A donor in a flat parabolic wire and a perpendicular magnetic field

The confinement has ω_x = 0.5, and B = 1 lies along z. In effective atomic units and without spin, H = ½(p + A)² + 0.125x² − 1/r, with A = (0, x). Enclose E, the second level with odd parity under (x, y) → (−x, −y), in the 2D continuum.

Bounds, including intermediate ones, are rounded outwards (lower ones down, upper ones up). Gaps and percentages come from the printed numbers.

Expanded, H = H₀ − 1/r with H₀ = ½p² + 0.625x² + x p_y. Its normal modes have Ω⁴ − 1.25Ω² = 0, or Ω = 0 and 1.118. So its spectrum in the sector starts at E₀ ≈ 0.5590.

Giving 0.095p² to the attraction puts its level n = 3/2 at −(2/9)/0.19. Then H₀ − 0.095p² has Ω⁴ − 1.0125Ω² = 0, or Ω = 0 and 1.0062, so it's at least 0.5031. Together, E ≥ −0.6665.

To prove E ≥ ε, show that H − ε has at most one negative eigenvalue. For a share t of the kinetic energy, write H − ε = [t(p² + λ²)/2 − 1/r] + W. The bracket is diagonal in the Sturmians, which are Coulomb functions with the common exponent λ and ⟨1/r⟩ = 1. Its entries are tλn − 1, with n = radial nodes + |m| + ½, so only the first few are negative. If W ≥ 0, then W ≥ WP(PWP)⁻¹PW for any projector P (Aronszajn), and with P on a few Sturmians that leaves a finite matrix. For one function φ, with w = ⟨s, Wφ⟩ on each Sturmian s, the determinant changes sign, so that one negative eigenvalue is lifted, if ⟨φ, Wφ⟩ + Σw²/(tλn − 1) < 0. Sturmians left out of a table have w = 0.

Take t = 0.19, λ = 2.2 and ε = 0.04. Then H₀ − 0.095p² has Ω⁴ − 1.0125Ω² = 0, or Ω = 0 and 1.00623, so it's at least 0.50311. That is at least ε + tλ²/2 = 0.4998, so W ≥ 0. For the single Sturmian φ with n, m = 3/2, 1,
  Wφ = [2.673/r − 2.46 + 0.625x² + x p_y]φ.
The table has each operator's element between s and φ at λ = 1. By scaling, w is their sum with the weights −2.46/2.2 ≈ −1.11818, 0.625/2.2³ ≈ 0.0586965 and 1/2.2 ≈ 0.454545, plus 2.673 for s = φ.
s (n, m) | overlap | x² | x p_y | w | tλn − 1 | w²/(tλn − 1)
3/2, 1 | 3/2 | 15/4 | 3/4 | 1.557 | −0.373 | −6.499
3/2, −1 | 0 | 15/8 | 0 | 0.1101 | −0.373 | −0.03250
5/2, 1 | −√3/2 | −15√3/4 | −√3/4 | 0.3903 | 0.045 | 3.385
5/2, −1 | 0 | −15√3/8 | √3/4 | 0.006201 | 0.045 | 8.5e-4
7/2, 1 | 0 | 15√6/8 | 0 | 0.2696 | 0.463 | 0.1570
7/2, −1 | 0 | 15√6/16 | −√6/8 | −0.004385 | 0.463 | 4.2e-5
7/2, 3 | 0 | 21√10/16 | 3√10/8 | 0.7826 | 0.463 | 1.323
9/2, 1 | 0 | −3√10/8 | 0 | −0.06961 | 0.881 | 0.0055
9/2, −1 | 0 | −3√10/16 | 0 | −0.03480 | 0.881 | 0.0014
9/2, 3 | 0 | −3√70/16 | 0 | −0.09208 | 0.881 | 0.0096
The last column and ⟨φ, Wφ⟩ = 1.557 add up to −0.092 < 0. That lifts one of the two negative eigenvalues, so E ≥ 0.04.

Now P takes all Sturmians with n ≤ N. The upper bound is Rayleigh–Ritz's in the same shells, with its own λ, and both are checked in interval arithmetic.
N | functions | λ | t | lower | upper | gap/binding | seconds, given λ
3/2 | 2 | 2.1 | 0.2 | 0.05 | 1.5 | 5.7 | 0.01
5/2 | 4 | 1.9 | 0.2 | 0.13 | 1.4 | 5.0 | 0.01
7/2 | 8 | 1.9 | 0.146 | 0.253 | 0.67 | 1.7 | 0.02
11/2 | 18 | 1.5 | 0.187 | 0.293 | 0.44 | 0.58 | 0.04
15/2 | 32 | 1.5 | 0.184 | 0.2969 | 0.352 | 0.22 | 0.04
21/2 | 60 | 1.5 | 0.182 | 0.3008 | 0.320 | 0.076 | 0.06
29/2 | 112 | 1.5 | 0.18 | 0.3032 | 0.3083 | 0.020 | 0.06
41/2 | 220 | 1.5 | 0.179 | 0.3051 | 0.30644 | 0.0053 | 0.3
57/2 | 420 | 3 | 0.052 | 0.306294 | 0.3063348 | 1.6e-4 | 0.4
73/2 | 684 | 4 | 0.03 | 0.30633232 | 0.30633325 | 3.7e-6 | 2
With E₀ ≈ 0.559016994, the binding energy obeys 0.25268374 ≤ E₀ − E ≤ 0.25268468, and relative gaps use its lower end. The earlier lower bounds fall short of the best upper one by 385% (shared kinetic energy) and 105% (one-function projection).

Keeping only the lowest angular momenta, at N = 41/2 and the same λ, with t searched afresh:
max abs(m) | its weight in ψ at N = 73/2 (uncertified) | lower | upper
1 | 0.5180 | −0.16 | 1.19
3 | 0.4178 | 0.292 | 0.43
5 | 0.0411 | 0.2994 | 0.361
7 | 0.0153 | 0.3027 | 0.332
9 | 0.0051 | 0.3041 | 0.318

The best Ritz function's moments (uncertified) are ⟨1/r⟩ ≈ 0.362, ⟨x²⟩ ≈ 0.968, ⟨y²⟩ ≈ 10.4 and ⟨L_z⟩ ≈ −0.477.

Other levels, bounded the same way:
sector | level | lower | upper | level − E ≥ | ≤
even m | 1 | −1.93425 | −1.93415 | −2.24059 | −2.24048
odd m | 1 | −0.07046 | −0.07045 | −0.37680 | −0.37678

Varying a factor on the confining frequencies:
factor | E₀ | binding at least | at most
0.3 | 0.5056 | 0.37339 | 0.37340
0.7 | 0.5297 | 0.29853 | 0.29854
1 | 0.5590 | 0.25268 | 0.25269
1.4 | 0.6103 | 0.21079 | 0.21170